Smearing bounds for a quantum plasma of three species

Point charges Z fill space on a rigid background of charge density −3/(4πr_s³), with Coulomb forces, in Hartree units. We bound the ground-state energy per particle, ε, at r_s = 0.08, 0.2, 2 and 5.

Species | Fixed share | Z | Mass | Statistics
A | 0.3 | 2 | 1 | Bose
B | 0.3 | 4 | 2 | Bose
C | 0.4 | 5 | 4 | Bose

Bounds are rounded outwards (lower ones down, upper ones up), and each species' trial energy is rounded up. Gaps come from the printed numbers.

Following Lieb and Narnhofer, smear each charge over a radius R, with a share Q(y) of it within yR. By Newton's theorem that lowers the repulsion, and with the self-energies Z²α/R added the electrostatic energy is positive. Here α = (1 + ∫₀¹Q²/y² dy)/2. The background costs ZβR²/(2r_s³) more, with β = ∫₀¹y² dQ. The best R = r_s∛(Zα/β) bounds the potential energy by −cZ^(5/3)/r_s, where c = (3/2)∛(α²β).

(a) The density ∝ y²(1 + 3y)(1 − y) has Q = (21/11)y⁵ + (35/11)y⁶ − (45/11)y⁷, so Q²/y² = (441/121)y⁸ + (1470/121)y⁹ − (665/121)y¹⁰ − (3150/121)y¹¹ + (2025/121)y¹². Then 2α = 1 + 49/121 + 147/121 − 665/1331 − 525/242 + 2025/1573 = 42847/34606, and β = 15/11 + 105/44 − 35/11 = 25/44. So ∛(α/β) = 1.029 and c ≤ 0.9025.

(b) The density ∝ y(1 + 3y)(1 − y³) has Q = (70/93)y⁴ + (56/31)y⁵ − (40/93)y⁷ − (35/31)y⁸, so Q²/y² = (4900/8649)y⁶ + (7840/2883)y⁷ + (3136/961)y⁸ − (5600/8649)y⁹ − (9380/2883)y¹⁰ − (3920/961)y¹¹ + (1600/8649)y¹² + (2800/2883)y¹³ + (1225/961)y¹⁴. Then 2α = 1 + 700/8649 + 980/2883 + 3136/8649 − 560/8649 − 9380/31713 − 980/2883 + 1600/112437 + 200/2883 + 245/2883 = 1547960/1236807, and β = 140/279 + 40/31 − 280/837 − 28/31 = 464/837. So ∛(α/β) = 1.041 and c ≤ 0.9016.

(c) The density ∝ y²(1 + 4y) has Q = (3/13)y⁵ + (10/13)y⁶, so Q²/y² = (9/169)y⁸ + (60/169)y⁹ + (100/169)y¹⁰. Then 2α = 1 + 1/169 + 6/169 + 100/1859 = 2036/1859, and β = 15/91 + 15/26 = 135/182. So ∛(α/β) = 0.9038 and c ≤ 0.9089.

The uniform ball has α = β = 3/5 and c = 9/10, the best of these. Here ⟨Z^(5/3)⟩ = 0.3 × 3.1748 + 0.3 × 10.079 + 0.4 × 14.620 = 9.8241, which one radius for all would raise to ∛(⟨Z²⟩²⟨Z⟩) = ∛(16² × 3.8) = 9.9085. The kinetic energy is dropped. From above, bosons take a Bogoliubov state or a bcc crystal of Gaussians. The species are either mixed but independent, or apart in neutral domains, and the table has each one's energy per particle.

r_s | 0.08 | 0.2 | 2 | 5
ε ≥, uniform balls of one radius | −111.5 | −44.59 | −4.459 | −1.784
ε ≥, (a) | −110.9 | −44.34 | −4.434 | −1.774
ε ≥, (b) | −110.8 | −44.29 | −4.429 | −1.772
ε ≥, (c) | −111.7 | −44.65 | −4.465 | −1.786
ε ≥, uniform balls with R ∝ ∛Z | −110.6 | −44.21 | −4.421 | −1.769
A mixed | −6.0 (Bogoliubov) | −2.68 (Bogoliubov) | −0.470 (crystal) | −0.232 (crystal)
B mixed | −28.9 (Bogoliubov) | −17.45 (crystal) | −2.652 (crystal) | −1.123 (crystal)
C mixed | −78.5 (crystal) | −39.27 (crystal) | −4.856 (crystal) | −2.006 (crystal)
ε ≤, mixed | −41.8 | −21.74 | −2.879 | −1.208
A apart | −10.3 (Bogoliubov) | −4.67 (Bogoliubov) | −0.680 (crystal) | −0.378 (crystal)
B apart | −41.6 (Bogoliubov) | −21.68 (crystal) | −3.763 (crystal) | −1.616 (crystal)
C apart | −89.6 (crystal) | −46.74 (crystal) | −5.956 (crystal) | −2.469 (crystal)
ε ≤, apart | −51.4 | −26.60 | −3.715 | −1.585
best gap/(0.9⟨Z^(5/3)⟩/r_s) | 54% | 40% | 16% | 10%